Closing an energy window from both sides: the valence electrons of alane with its Al–H2, Al–H3 and Al–H4 bonds stretched to 3.85 Å

Alane (AlH₃, SMILES [AlH3]), with its Al–H2, Al–H3 and Al–H4 bonds stretched from 1.55 to 3.85 Å. It lies in the xz plane. We keep 6 electrons in 7 localized RHF/6-31G orbitals, and freeze the other 10. Filled in the mean field: 1 = s(Al), 2 = σ(H2–Al–H3), 3 = σ(H2–Al–H4). Empty: 4 = py(Al), 5 = s(H2) + s(H3) + s(H4), 6 = px(Al), 7 = pz(Al).

H = Σ h_pq E_pq + ½ Σ (pq|rs)(E_pq E_rs − δ_qr E_ps), where E_pq = a_p†a_q + b_p†b_q, and a and b annihilate up and down electrons. Our bounds are for this finite model, defined by these rounded integrals, with h_pq = h_qp, (pq|rs) = (qp|rs) = (rs|pq) and all others zero. Repulsion integrals under 15 were replaced by their mean field. All energies are in millihartree.
h11 = −1452, h22 = −1093, h33 = −1093, h44 = −1165, h55 = −1076, h66 = −1157, h77 = −1157, h12 = 2, h13 = 2, h15 = 84, h25 = 1, h26 = 49, h27 = −48, h35 = 1, h36 = −49, h37 = −48
(11|11) = 352, (11|22) = 156, (11|33) = 156, (11|44) = 315, (11|55) = 145, (11|66) = 296, (11|77) = 296, (22|22) = 279, (22|33) = 154, (22|44) = 146, (22|55) = 240, (22|66) = 168, (22|77) = 168, (33|33) = 279, (33|44) = 146, (33|55) = 240, (33|66) = 168, (33|77) = 168, (44|44) = 312, (44|55) = 136, (44|66) = 261, (44|77) = 261, (55|55) = 278, (55|66) = 164, (55|77) = 164, (66|66) = 282, (66|77) = 249, (77|77) = 282
(14|14) = 67, (16|16) = 59, (17|17) = 59, (23|23) = 62, (25|25) = 147, (26|26) = 24, (27|27) = 24, (35|35) = 147, (36|36) = 24, (37|37) = 24, (46|46) = 16, (47|47) = 16, (56|56) = 30, (57|57) = 30, (67|67) = 17
(11|15) = −33, (11|26) = −34, (11|27) = 34, (11|36) = 34, (11|37) = 34, (22|25) = −68, (22|26) = 35, (22|27) = −35, (22|35) = 67, (22|56) = −42, (22|67) = −15, (33|25) = 67, (33|35) = −68, (33|36) = −35, (33|37) = −35, (33|56) = 42, (33|67) = 15, (44|15) = −28, (44|26) = −29, (44|27) = 29, (44|36) = 29, (44|37) = 29, (55|15) = 17, (55|26) = 30, (55|27) = −30, (55|36) = −30, (55|37) = −30, (66|15) = −21, (66|23) = −15, (66|25) = −15, (66|26) = −22, (66|27) = 23, (66|35) = −15, (66|36) = 22, (66|37) = 23, (77|15) = −21, (77|23) = 15, (77|25) = 15, (77|26) = −23, (77|27) = 22, (77|35) = 15, (77|36) = 23, (77|37) = 22
(12|25) = 26, (13|35) = 26, (23|25) = 67, (23|26) = −16, (23|27) = −16, (23|35) = 67, (23|36) = 16, (23|37) = −16, (23|57) = −41, (25|26) = −36, (25|37) = −36, (25|56) = 46, (25|57) = −46, (25|67) = 15, (27|35) = −36, (35|36) = 36, (35|56) = −46, (35|57) = −46, (35|67) = −15

We want a narrow window on the energy E of the lowest singlet. Is the lower bound or the trial state more at fault? The variational 2-RDM (two-electron reduced density matrix) lower bound, or bootstrap, is a semidefinite program. Its unknowns are the one- and two-body moments (expectation values), and it minimizes ⟨H⟩ under conditions that the true state meets. The moments that it finds, the minimizer, need not be those of any state. They can be taken real, and averaged over spin rotations and the changes of orbitals' signs that leave H unchanged. We start with the sum rules ⟨N⟩ = 6, ⟨E_pq N⟩ = 6⟨E_pq⟩ and ⟨S²⟩ = 0, and with ⟨O†O⟩ ≥ 0 for every O that removes two electrons (the P condition), adds two (Q) or moves one (G). At each step we try further conditions, going on to larger ones, up to a limit, if none gains much. We shortlist them by their results, and from that list keep the cheapest that gains at least half as much as the best. We then try some larger trial states, and take the smallest that would gain more than that condition did. As if full CI were out of reach, we allow at most 416 coefficients.

For orbital 1, say, α1 = a1†a1, β1 = b1†b1, α1′ = 1 − α1, n1 = E11, m1 = 2 − n1, q1 = n1 − 1, S1 is its spin, and z1, s1 and d1 project on zero, single and double occupation. A configuration lists the number of electrons in each orbital. The upper bound comes from a cheap configuration-interaction (CI) trial state, here CI in the configurations 2120100, 2110200, 2020200, 2200200, 2210001 and 2120010, at −4719.088. Its main configurations, with their weights rounded down, are 2120100 30.5%, 2110200 26.7%, 2020200 13.4%, 2200200 13.3%, 2210001 7.9%, 2120010 7.8%. We start from the minimizer's likeliest configuration, and add others, now and later, in order of their gains in perturbation theory. Numbers are computed in floating point unless they are called proved. Proved bounds are rounded outwards. Unproved energies and gains can be off by 1 in their last digit, as we round them so that they add up. Working uses the printed numbers, an expectation value given without working uses the unrounded moments, and a 0 may be a small number rounded.

Step 1. P, Q and G give −4971.207, which leaves a gap of 252.119. We show a few of the moments, rounded, in units of 10⁻⁴. We mostly pick ones that differ a lot from the trial state's, or that a test below depends on.
moment | meaning | trial state | minimizer
n6 | electrons in px(Al) | 787 | 5236
q5 | excess electrons in orbital 5 | 3776 | −606
z1 | s(Al) empty | 0 | 1229
S1·S5 | spin correlation of s(Al) and orbital 5 | 0 | −347
S1·S7 | spin correlation of s(Al) and pz(Al) | 0 | 263
E52² | a pair from σ(H2–Al–H3) to orbital 5 | 0 | −3457
E53² | a pair from σ(H2–Al–H4) to orbital 5 | 0 | −3457
Against the trial state, the minimizer changes the terms of H that move no electrons by +99.05. Among the others, it saves most on moving a pair from σ(H2–Al–H3) to orbital 5 (−50.82), then a pair from σ(H2–Al–H4) to orbital 5 (−50.82), then an electron from orbital 5 to px(Al) (−37.17).

Erdahl's T1 condition is ⟨O†O + OO†⟩ ≥ 0 for any sum O of products of three annihilators. The three-body terms cancel. T2 is like T1, but for products of a creator followed by two annihilators. The negative eigenvalues of the whole T1 matrix, over spin orbitals, add up to −27461 in those units, with most weight on products of the orbitals 145 (7%), 167 (7%), 235 (5%) and 236 (5%). Those of T2 add up to −144100, led by 5†23 (3%), 1†15 (2%), 1†12 (2%) and 1†13 (2%).

To find the numbered tests, we scan thousands of simple inequalities at the minimizer, and pick a few that it breaks, favouring short ones with a large estimated gain.

(1) The spin of s(Al) can't pair fully with σ(H2–Al–H3), σ(H2–Al–H4) and orbital 5 at once. They have spin j ≤ 3/2, and its product with a spin ½ is at least −(j + 1)/2. So S1·(S2 + S3 + S5) ≥ −(5/4) s1.
⟨(5/4) s1 + S1·S2 + S1·S3 + S1·S5⟩ = (5/4)(157) + (−151) + (−151) + (−347) ≈ −453, which is impossible. The trial state gives 0.

(2) W = S1·S5 − 2 S1·S7 vanishes unless s(Al) has an unpaired electron. If only orbital 5 has one too, W ≥ −¾, and if only 7 has, W ≥ −½. If both have, W is −¼ in the quartet and ¼ ± ½√7 in the doublets. So, rounding down, W ≥ −(9/8) s1.
⟨(9/8) s1 + S1·S5 − 2 S1·S7⟩ = (9/8)(157) + (−347) − 2(263) ≈ −696, which is impossible. The trial state gives 0.

Braces limit O to some orbitals. Three sets in braces give the orbitals for each of O's three factors. Doublet or quartet limits O to that spin. We can ask that a few orbitals have a positive reduced density matrix, with only the electron numbers and spins that the other orbitals can complete. Its higher moments are new unknowns, shared with any other condition on those orbitals.
A condition's cost is its number of Lagrange multipliers: one for an equation or inequality, and r(r + 1)/2 for each spin block with r rows, which makes 3724 for P, Q and G. Its least eigenvalue is that of its matrix at the current minimizer, in the moments' units, with a row for each distinct product of operators. Its gain is the rise in the bound when we add it and solve again. A density matrix has a row for each allowed state. Higher moments are chosen to make the least eigenvalue as large as possible, even where kept conditions share them.
To search for good orbitals for a type of condition, we estimate the gains of many choices, solve with up to three of the most promising, and list the best. Other candidates may just take the orbitals of a numbered test. In all we solve with 14 conditions, and list 7.
condition | cost | least eigenvalue | gain
(2) alone | 1 | – | 1.937
(1) alone | 1 | – | 2.970
(2) for every choice of orbitals | 210 | – | 3.622
T1 on {2,3,5,7} | 220 | −804 | 4.666
doublet T1 on {2,7}{3,6}{1,3,5} | 253 | −823 | 7.172
T2 on {5,6,7}†{6,7}{2,3,5} | 837 | −655 | 9.835
density matrix of {1,2,3,5} | 902 | −18 | 16.187
We keep T2 on {5,6,7}†{6,7}{2,3,5}, and the gap falls to 242.284.

We can also lower the upper bound. The trial state has 6 coefficients, one for each spin-adapted configuration, and we try some with more.
trial state | coefficients | fall in energy
CI with a fixed number of electrons in each group of orbitals (2 in {1,4}, 2 in {2,3}, 1 in {5}, 1 in {6,7}) | 34 | −102.021
CISD (up to two electrons moved from 2120100) | 145 | 155.503
multireference CISD (up to two electrons moved from 2120100 or 2110200) | 184 | 170.895
CISDT (up to three electrons moved from 2120100) | 345 | 193.899
We move to CISD (up to two electrons moved from 2120100), at −4874.591, and the gap falls to 86.781.

Step 2. The unit is now 10⁻³.
moment | meaning | trial state | minimizer
m1 | holes in s(Al) | 14 | 232
q2 | excess electrons in σ(H2–Al–H3) | 268 | 82
z1 | s(Al) empty | 0 | 110
S1·S5 | spin correlation of s(Al) and orbital 5 | −8 | −34
E41² | a pair from s(Al) to py(Al) | 0 | −381

The negative eigenvalues of T1 add up to −2212, led by 235 (7%), 167 (7%), 145 (6%) and 237 (4%). Those of T2 add up to −10809, led by 1†15 (3%), 1†12 (2%), 1†13 (2%) and 5†23 (2%).

(3) This tests the amplitude for moving an electron from s(Al) to orbital 5 with the T2 operators u = b1†a1a5, v = b2†a1a2 and w = b3†a1a3, writing (u,v) for ⟨u†v + vu†⟩.
(u,u) = ⟨α1β1′α5 + α1′β1α5′⟩ = ⟨½ m1 − z1 + ⅔ S1·S5⟩ = ½(232) − 110 + ⅔(−34) ≈ −16.7, which is already impossible
(v,v) = ⟨α1α2β2′ + α1′α2′β2⟩ = ⟨½ s2 + ⅔ S1·S2⟩ = ½(349) + ⅔(−10) ≈ 168
(w,w) = ⟨α1α3β3′ + α1′α3′β3⟩ = ⟨½ s3 + ⅔ S1·S3⟩ = ½(349) + ⅔(−10) ≈ 168
(u,v) = ⟨−a5†b2†b1a2⟩ = ⟨−⅙ E51 − ⅙ E51q2 − ⅓ E21E52⟩ = −⅙(−66) − ⅙(−131) − ⅓(−18) ≈ 39
(u,w) = ⟨−a5†b3†b1a3⟩ = ⟨−⅙ E51 − ⅙ E51q3 − ⅓ E31E53⟩ = −⅙(−66) − ⅙(−131) − ⅓(−18) ≈ 39
(v,w) = ⟨−a2†b3†b2a3⟩ = ⟨⅔ S2·S3⟩ = ⅔(−100) ≈ −67
For O = 4u − v − w, (O,O) = 16(−16.7) + 168 + 168 − 8(39) − 8(39) + 2(−67) ≈ −689, which is impossible. The trial state gives 174.

(4) The spin of px(Al) can couple to s(Al) only while that holds one electron, and S1·S6 is −¾ in a singlet and ¼ in a triplet. So S1·S6 ≤ ¼ s1.
⟨¼ s1 − S1·S6⟩ = ¼(11) − 22 = −19.25, which is impossible. The trial state gives 2.5.

T2′ extends T2 by letting each of its two squares add its own single annihilators, on any of the same orbitals, to O.
We solve with 14 conditions, and list 7.
condition | cost | least eigenvalue | gain
(4) alone | 1 | – | 0.839
(3) with any coefficients | 6 | −39 | 4.574
(4) for every choice of orbitals | 42 | – | 2.209
doublet T1 on {2,7}{3,6}{1,3,5} | 253 | −75 | 6.959
T2 on {1,2,3,5,6,7}†{1}{2,3,5} | 837 | −47 | 9.308
density matrix of {1,2,3,5} | 902 | −1.6 | 14.967
T2′ on {1,2,3,6,7}†{1}{2,3,5} | 1023 | −46 | 9.159
We keep T2 on {1,2,3,5,6,7}†{1}{2,3,5}, and the gap falls to 77.473.

trial state | coefficients | fall in energy
the same CI with 2000202, 2000220, 2200011, 0222000, 0220002, 0220020, 2010012 and 2010021 added | 153 | 24.878
CI with at most two singly occupied orbitals | 245 | −0.358
multireference CISD (up to two electrons moved from 2220000 or 2110101) | 254 | 27.006
multireference CISD (up to two electrons moved from 2220000, 2110101 or 2200200) | 275 | 36.452
We move to the same CI with 2000202, 2000220, 2200011, 0222000, 0220002, 0220020, 2010012 and 2010021 added, at −4899.469, and the gap falls to 52.595.

Step 3.
moment | meaning | trial state | minimizer
m1 | holes in s(Al) | 22 | 255
n6 | electrons in px(Al) | 376 | 543
q2q3 | excess electrons in σ(H2–Al–H3) times excess electrons in σ(H2–Al–H4) | −3 | −368
E63 | an electron from σ(H2–Al–H4) to px(Al) | 13 | −25
E73 | an electron from σ(H2–Al–H4) to pz(Al) | 9 | −30
Against the trial state, the minimizer changes the terms of H that move no electrons by +63.68. Among the others, it saves most on moving an electron from σ(H2–Al–H4) to pz(Al) (−20.02), then an electron from σ(H2–Al–H4) to px(Al) (−19.35), then a pair from s(Al) to py(Al) (−17.88).

The negative eigenvalues of T1 add up to −1929, led by 235 (7%), 124 (5%), 134 (5%) and 167 (4%). Those of T2 add up to −8456, led by 5†23 (2%), 2†35 (2%), 3†25 (2%) and 6†25 (2%).

We solve with 9 conditions, and list 5.
condition | cost | least eigenvalue | gain
T2 on {1}†{2,3,6,7}{1,2,3,5,6,7} | 633 | −15 | 2.071
density matrix of {1,2,3,5} | 902 | −1.2 | 5.660
density matrix of {2,3,5,6} | 902 | −2.2 | 3.964
doublet T1 on {1,3,5}{2,3,6}{3,5,6,7} | 1128 | −76 | 8.418
T1 on {1,3,5}{2,3,6}{3,5,6,7} | 1299 | −76 | 8.642
We keep the density matrix of {1,2,3,5}, and the gap falls to 46.935.

trial state | coefficients | fall in energy
the same CI with 2100012, 2100021 and 2200002 added | 156 | 5.597
the same CI with 2100012, 2100021, 2200002, 2200020, 0112101, 0202200, 0110121 and 0022200 added | 163 | 10.090
multireference CISD (up to two electrons moved from 2220000 or 2110101) | 254 | 2.128
multireference CISD (up to two electrons moved from 2220000, 2110101 or 2200200) | 275 | 11.574
We move to the same CI with 2100012, 2100021, 2200002, 2200020, 0112101, 0202200, 0110121 and 0022200 added, at −4909.559, and the gap falls to 36.845.

Step 4.
moment | meaning | trial state | minimizer
d4 | py(Al) doubly occupied | 6 | 34
m1 | holes in s(Al) | 30 | 215
m1n7 | holes in s(Al) times electrons in pz(Al) | 14 | 169
S4·S6 | spin correlation of py(Al) and px(Al) | 0 | 6
E41² | a pair from s(Al) to py(Al) | −107 | −331

The negative eigenvalues of T1 add up to −1186, led by 124 (9%), 134 (9%), 235 (6%) and 236 (4%). Those of T2 add up to −4911, led by 7†14 (3%), 6†14 (3%), 2†27 (2%) and 3†37 (2%).

(5) The spin of px(Al) can couple to py(Al) only while that holds one electron. So S4·S6 ≤ ¼ s4.
⟨¼ s4 − S4·S6⟩ = ¼(5) − 6 = −4.75, which is impossible. The trial state gives 0.

We solve with 11 conditions, and list 6.
condition | cost | least eigenvalue | gain
(5) for every choice of orbitals | 42 | – | 0.131
density matrix of {4,6,7} | 105 | −0.92 | 0.161
doublet T1 on {2,3,5}{2,3,7}{5,6,7} | 528 | −33 | 4.797
T1 on {2,3,5,6,7} | 875 | −44 | 7.479
T1 on {1,3,5}{2,3,6}{3,5,6,7} | 1299 | −39 | 4.727
T2′ on {2,3,6,7}†{5,7}{2,3,5} | 1695 | −28 | 0.799
We keep doublet T1 on {2,3,5}{2,3,7}{5,6,7}, and the gap falls to 32.048.

trial state | coefficients | fall in energy
the same CI with 2000022, 0202110 and 0022110 added | 166 | 1.640
the same CI with 2000022, 0202110, 0022110, 0102201, 0012201, 0020220, 0200220 and 0200202 added | 171 | 3.657
CISDT (up to three electrons moved from 2220000) | 255 | −20.478
multireference CISD (up to two electrons moved from 2220000, 2110101 or 2020110) | 292 | 1.214
The condition gained more, so the trial state stays.

We stop here, at our limit of four steps.

These four additions cost 3104. Leaving out each addition in turn would lose 6.031, 0.000, 3.101 and 4.797. So T2 on {1,2,3,5,6,7}†{1}{2,3,5} could now be dropped. For comparison, with the last trial state, P, Q and G would leave 30.808 with all of T1 at a cost of 6958, or 16.448 with all of T2′ at a cost of 74781.

For the conditions that we kept, the Lagrange multipliers write H as a constant plus terms with nonnegative expectation values (a sum-of-squares certificate, too long to print). Rounding them and the trial state, checking in exact arithmetic and rounding the result outwards proves −4941.607 ≤ E ≤ −4909.558.
Evaluating the certificate in the trial state shows where the remaining gap is, rounded so as to add up: 7.273 in P, 8.551 in Q, 8.410 in G, 2.013 in T2 on {5,6,7}†{6,7}{2,3,5}, 3.224 in the density matrix of {1,2,3,5} and 2.577 in doublet T1 on {2,3,5}{2,3,7}{5,6,7}. The other condition has under 0.001. Full CI, which is affordable here, gives −4922.853, so 13.294 of the gap is the trial state's own error.